A lower bound worked in full for the ozonide ion (O₃⁻) with O1–O2 at 1.6 Å, (3e, 3o)

The model geometry is C2v, with these bond lengths in Å: O1–O2, O2–O3 1.33. Angle: O1–O2–O3 116°. From there O1–O2 is set to 1.6 Å, the pieces moving rigidly. H is the Coulomb Hamiltonian of 3 electrons in the 3 natural orbitals of a ²A″ CASSCF/cc-pVDZ solution, with 11 inner orbitals (9 a′, 2 a″) kept full.

Orbitals (Cs labels; main atomic weights):
1 (a′): σ(O1–O2); O2 2p 57%, O1 2p 36%
2 (a″): π*(O2–O3); O3 2p 80%, O2 2p 19%
3 (a′): σ*(O1–O2); O1 2p 61%, O2 2p 26%

With E_pq = Σ_σ a†_pσ a_qσ, and leaving out the constant energy of the nuclei and inner orbitals, H = Σ h_pq E_pq + ½ Σ (pq|rs)(E_pq E_rs − δ_qr E_ps). The integrals below, rounded to whole millihartrees (mEh), define this finite model, whose lower bounds say nothing about the continuum. Those not related to them by permutation symmetry are zero.
h₁₁ = −1243, h₂₂ = −1001, h₃₃ = −760, h₁₃ = 207
(11|11) = 613, (22|22) = 675, (33|33) = 683, (11|22) = 362, (11|33) = 617, (22|33) = 332
(12|12) = 8, (13|13) = 225, (23|23) = 6
(11|13) = −85, (12|23) = −6, (13|22) = −102, (13|33) = −5

Enclose its lowest doublet energy E by a trial state and a certificate short enough to check.

Energy bounds are rounded outwards (lower ones down, upper ones up), and floors on eigenvalues and the certificate's constant are rounded down. Gaps come from the printed energies.

The determinant Φ with occupations |210⟩ has E₀ = 2h₁₁ + h₂₂ + (11|11) + 2(11|22) − (12|12) = −2158. These orthogonal functions have its spin:
E₃₁²Φ/2, with coupling to Φ (13|13) = 225, lies −2h₁₁ + 2h₃₃ − (11|11) + (33|33) − 2(11|22) + 2(22|33) + (12|12) − (23|23) = 978 above it
On Φ and these, H − E₀ has the lower triangle [0; 225, 978]. The coefficients 1, −0.22 give E ≤ −2158 − 51.6648/1.0484 ≤ −2207.27. Full CI, which is numerically exact, gives E ≤ −2207.539, so the correlation energy E₀ − E is 49.539 mEh.

On 3 electrons, H is a sum over pairs of K = (h + h′)/2 + v, where h and h′ act on the pair's two electrons and v is their repulsion. A doublet has on average 1.5 singlet and 1.5 triplet pairs. Each costs at least K's lowest eigenvalue for its spin (the D condition). The normalized pair 11 has 2×(−1243)/2 + 613 = −630.0, and 12 has (−1243 − 1001)/2 + 362 ± 8. Here are K's blocks, as rounded lower triangles, each with a floor on its eigenvalues that was proved by exact elimination.
Singlet 11, 13, 22, 33: [−630.0; 26.2, −159.5; 8.0, −8.5, −326.0; 225.0, 139.3, 6.0, −77.0] ≥ −711.0
Singlet 12, 23: [−752.0; −4.5, −542.5] ≥ −752.1
Triplet 12, 23: [−768.0; −7.5, −554.5] ≥ −768.3
Triplet 13: −609.5
So E ≥ −1.5×752.1 − 1.5×768.3 = −2280.6, a gap of 147% of the correlation energy.

Holes give the Q condition. The full shell has the Fock elements F₁₁ = −1243 + 613 + 2×362 − 8 + 2×617 − 225 = 1095, F₂₂ = −1001 + 675 + 2×362 − 8 + 2×332 − 6 = 1048, F₃₃ = −760 + 683 + 2×617 − 225 + 2×332 − 6 = 1590 and F₁₃ = −81, and the energy tr(h + F) = 729. Its 3 holes have −F for h and the same repulsion, and form 1.5 singlet and 1.5 triplet pairs.
Singlet 11, 13, 22, 33: [−482.0; −62.9, −500.5; 8.0, −8.5, −373.0; 225.0, 50.2, 6.0, −907.0] ≥ −1013.9
Singlet 12, 23: [−701.5; −67.5, −981.0] ≥ −996.5
Triplet 12, 23: [−717.5; 55.5, −993.0] ≥ −1003.8
Triplet 13: −950.5
So E ≥ 729 − 1.5×1013.9 − 1.5×1003.8 ≥ −2297.6, a gap of 182%.

Subtracting squares first does better. Let γ_pq = ⟨E_pq⟩ and Γ_pq,rs = Σ_στ ⟨a†_pσ a†_qτ a_sτ a_rσ⟩ = Γ_qp,sr = Γ_rs,pq in a real state, so that ⟨H⟩ = Σ h_pq γ_pq + ½ Σ (pr|qs) Γ_pq,rs. ‖B‖² is ⟨B†B⟩ summed over any spin components, and σ_pq = a†_p σ a_q with Pauli's matrices.
s₁ = ‖−E₂₂ − 0.04E₁₃ − 0.01E₃₁ + 1‖² = 1 + 0.0001γ₁₁ − γ₂₂ + 0.0016γ₃₃ − 0.1γ₁₃ + 0.0017Γ₁₃,₃₁ + Γ₂₂,₂₂ + 0.0008Γ₁₁,₃₃ + 0.1Γ₁₂,₃₂
s₂ = ‖σ₁₃ − 0.22σ₃₁ + 0.03σ₂₂‖² = 0.1452γ₁₁ + 0.0027γ₂₂ + 3γ₃₃ − 2.0968Γ₁₃,₁₃ − 1.0484Γ₁₃,₃₁ − 0.0027Γ₂₂,₂₂ + 1.32Γ₁₁,₃₃ − 0.0936Γ₁₂,₂₃ − 0.0468Γ₁₂,₃₂
s₃ = ‖E₁₃ + 0.22E₃₁ − 0.02E₂₂ + 0.02‖² = 0.0004 + 0.0484γ₁₁ − 0.0004γ₂₂ + γ₃₃ + 0.0488γ₁₃ + 1.0484Γ₁₃,₃₁ + 0.0004Γ₂₂,₂₂ + 0.44Γ₁₁,₃₃ − 0.0488Γ₁₂,₃₂

In ⟨H⟩ − 208.5s₁ − 129.3s₂ − 52.1s₃, these coefficients change:
constant: −208.5 − 0.0004×52.1 ≥ −208.53
γ₁₁: −1243 − 0.0001×208.5 − 0.1452×129.3 − 0.0484×52.1 ≈ −1264.32
γ₂₂: −1001 + 208.5 − 0.0027×129.3 + 0.0004×52.1 ≈ −792.83
γ₃₃: −760 − 0.0016×208.5 − 3×129.3 − 52.1 ≈ −1200.33
γ₁₃: 414 + 0.1×208.5 − 0.0488×52.1 ≈ 432.31
Γ₁₃,₁₃: 617 + 2.0968×129.3 ≈ 888.12
Γ₁₃,₃₁: 225 − 0.0017×208.5 + 1.0484×129.3 − 1.0484×52.1 ≈ 305.58
Γ₂₂,₂₂: 337.5 − 208.5 + 0.0027×129.3 − 0.0004×52.1 ≈ 129.33
Γ₁₁,₃₃: 225 − 0.0008×208.5 − 1.32×129.3 − 0.44×52.1 ≈ 31.23
Γ₁₂,₂₃: −12 + 0.0936×129.3 ≈ 0.1
Γ₁₂,₃₂: −204 − 0.1×208.5 + 0.0468×129.3 + 0.0488×52.1 ≈ −216.26
Sharing each, unrounded, among its equal moments gives new integrals, and a new K.
Singlet 11, 13, 22, 33: [−651.32; 32.64, −38.63; 8.00, −8.49, −534.17; 31.23, 145.77, 6.00, −517.33] ≥ −658.59
Singlet 12, 23: [−658.57; 0.00, −658.58] ≥ −658.59
Triplet 12, 23: [−674.57; 0.10, −670.58] ≥ −674.58
Triplet 13: at least −649.80
So E ≥ −208.53 − 1.5×658.59 − 1.5×674.58 ≥ −2208.29, a gap of 1.5%, and with the short trial state −2208.29 ≤ E ≤ −2207.27.

What each square buys, with the weights optimized afresh each time:
square | E ≥ with those up to it | E ≥ with all but it
s₁ | −2239.2 | −2280.6
s₂ | −2210.5 | −2224.6
s₃ | −2208.3 | −2210.5

A semidefinite program over all squares of aa, a†a† and a†a (DQG) certifies −2207.597 (a gap of 0.12%, in 0.04 s). Adding T1 and T2′, the sums of two squares of cubic operators whose three-electron terms cancel, gives −2207.540 (exact but for rounding).